Pairing of 18 active spin-½ fermions in momentum shells of a periodic square: quasi-spin bounds

Above two frozen levels, the model keeps six levels at ε = 0, 2, 3, 6, 7, 8 (in model units), with room for Ω = 4, 4, 8, 4, 4, 8 time-reversed pairs. All 18 spin-½ fermions are paired (seniority 0). With p_j pairs in level j, and S₊ = Σ S_j₊ creating a pair in any state,
H = 4 p₂ + 6 p₃ + 12 p₄ + 14 p₅ + 16 p₆ − G S₊S₋, G = 0.25.
Bound the lowest energy E in this sector.

Bounds are rounded outwards (lower ones down, upper ones up), and the terms that go into them to the safe side. Gaps come from the printed numbers, unless stated otherwise.

The levels are quasi-spins 2, 2, 4, 2, 2, 4, with S_j₊S_j₋ = p_j(Ω_j − p_j + 1). The Fermi sea p = (4, 4, 1, 0, 0, 0) gives E ≤ 22 − 0.25·(4·1 + 4·1 + 1·8) = 18. The total quasi-spin is ≤ 16, so its Casimir gives S₊S₋ ≤ 9·24 = 216 and E ≥ 22 − 0.25·216 = −32. The state φ that attains 216 fills each level to 9/32, and has energy (9/32)·296 − 54 ≤ 29.25.

Schur complement. The state φ draws 9 of 32 places without replacement, so its energy variance is (9·23/31)·[3760/32 − (296/32)²] ≤ 213.261. Orthogonal to φ the quasi-spin is ≤ 15, so S₊S₋ ≤ 8·23 and H ≥ 22 − 0.25·184 = −24. The lower root of (29.25 − E)(−24 − E) = 213.261 gives E ≥ −27.75.

Two-level pieces. Write H as a sum of five pieces, each with one step of the spectrum and a share of G, so that E is at least the sum of their minima. With q pairs above level k, a piece is tridiagonal in q, for two quasi-spins that Perron–Frobenius makes maximal.
k | piece | quasi-spins | q | lowest ≥
1 | 4 q − 0.0475 S₊S₋ | 2, 14 | 5 to 9 | 13.711
2 | 2 q − 0.0525 S₊S₋ | 4, 12 | 1 to 9 | −1.457
3 | 6 q − 0.1225 S₊S₋ | 8, 8 | 0 to 9 | −12.678
4 | 2 q − 0.025 S₊S₋ | 10, 6 | 0 to 9 | −3.136
5 | 2 q − 0.0025 S₊S₋ | 12, 4 | 0 to 8 | −0.364
Piece 1 has diagonal (14.11, 17.16, 20.4, 23.83, 27.45) and off-diagonal −0.0475·(√552, √924, √1008, √720). Shifted by −13.711, its pivots are 0.399, 0.328, 0.325, 3.11, 13 > 0.
Summing all five, E ≥ −3.93.

Cauchy–Schwarz. With weights w = 0.18, 0.18, 0.29, 0.11, 0.09, 0.15 of sum 1, S₊S₋ ≤ Σ S_j₊S_j₋/w_j, so H ≥ Σ f_j(p_j) with convex f_j:
f₁ = −(0.25/0.18) p(5 − p), increments −5.56, −2.78, 0, 2.78
f₂ = 4 p − (0.25/0.18) p(5 − p), increments −1.56, 1.22, 4.00, 6.78
f₃ = 6 p − (0.25/0.29) p(9 − p), increments −0.90, 0.83, 2.55, 4.28, 6.00, 7.72, 9.45, 11.17
f₄ = 12 p − (0.25/0.11) p(5 − p), increments 2.91, 7.45, 12.00, 16.55
f₅ = 14 p − (0.25/0.09) p(5 − p), increments 2.89, 8.44, 14.00, 19.56
f₆ = 16 p − (0.25/0.15) p(9 − p), increments 2.67, 6.00, 9.33, 12.67, 16.00, 19.33, 22.67, 26.00
The 9 smallest increments end at 2.67 (next: 2.78) and give p = (3, 2, 3, 0, 0, 1), so E ≥ −8.334 − 0.334 + 2.482 + 0 + 0 + 2.666 ≥ −3.52.

Barta. No off-diagonal element of H is positive, so E is at least the least local energy Hψ/ψ of any ψ > 0. With the amplitude Π x_j^p_j on each placement of the 9 pairs, Hψ/ψ = Σ 2ε_j p_j − G[9 + (Σ p_j/x_j)(Σ (Ω_j − p_j) x_j)]. For x = 1, 0.572, 0.386, 0.221, 0.195, 0.173, the five lowest of the 1,496 fillings p and the highest are
(0, 0, 8, 1, 0, 0): 60 − 0.25·(9 + 25.2503·9.115) ≥ 0.21
(4, 4, 1, 0, 0, 0): 22 − 0.25·(9 + 13.584·5.75) ≥ 0.22
(4, 0, 5, 0, 0, 0): 30 − 0.25·(9 + 16.954·6.494) ≥ 0.22
(0, 0, 0, 4, 4, 1): 120 − 0.25·(9 + 44.393·10.587) ≥ 0.25
(0, 0, 0, 4, 3, 2): 122 − 0.25·(9 + 45.045·10.609) ≥ 0.27
(4, 0, 0, 0, 0, 5): 80 − 0.25·(9 + 32.902·7.559) ≥ 15.57
So E ≥ 0.21.

The projected BCS state (S₁₊ + 0.53 S₂₊ + 0.37 S₃₊ + 0.17 S₄₊ + 0.14 S₅₊ + 0.12 S₆₊)⁹|0⟩/9! has a squared norm of about 0.974, the t⁹ coefficient of (1 + t)⁴ (1 + 0.2809 t)⁴ (1 + 0.1369 t)⁸ (1 + 0.0289 t)⁴ (1 + 0.0196 t)⁴ (1 + 0.0144 t)⁸. It has ⟨p⟩ ≈ 3.22, 2.08, 2.69, 0.368, 0.256, 0.381 and, from unrounded values, Σ 2ε_j⟨p_j⟩ ≤ 38.5901 and ⟨S₊S₋⟩ ≥ 136.677, so E ≤ 38.5901 − 0.25·136.677 ≤ 4.421. Barta's least and greatest local energies Hψ/ψ for a converged ψ > 0 (1,496 components, 50 ms) give 4.379 ≤ E ≤ 4.380, with ⟨p⟩ ≈ 3.22, 2.08, 2.70, 0.359, 0.255, 0.378. That upper bound is a gain of 13.62 on the sea, of which this projected state misses 0.30%.

The column G = 0.25 gives the gap from each lower bound above to 4.380, as a share of that gain. The other two use their own gains, and retuned, unrounded bounds.
method | G = 0.0625 | G = 0.25 | G = 1 | time
Casimir | 3250% | 267% | 37% | <1 ms
Schur | 3626% | 236% | 20% | <1 ms
two-level pieces | 627% | 61% | 2.5% | 0.1 s
Cauchy–Schwarz | 504% | 58% | 28% | 80 ms
Barta | 251% | 31% | 1.4% | 50 ms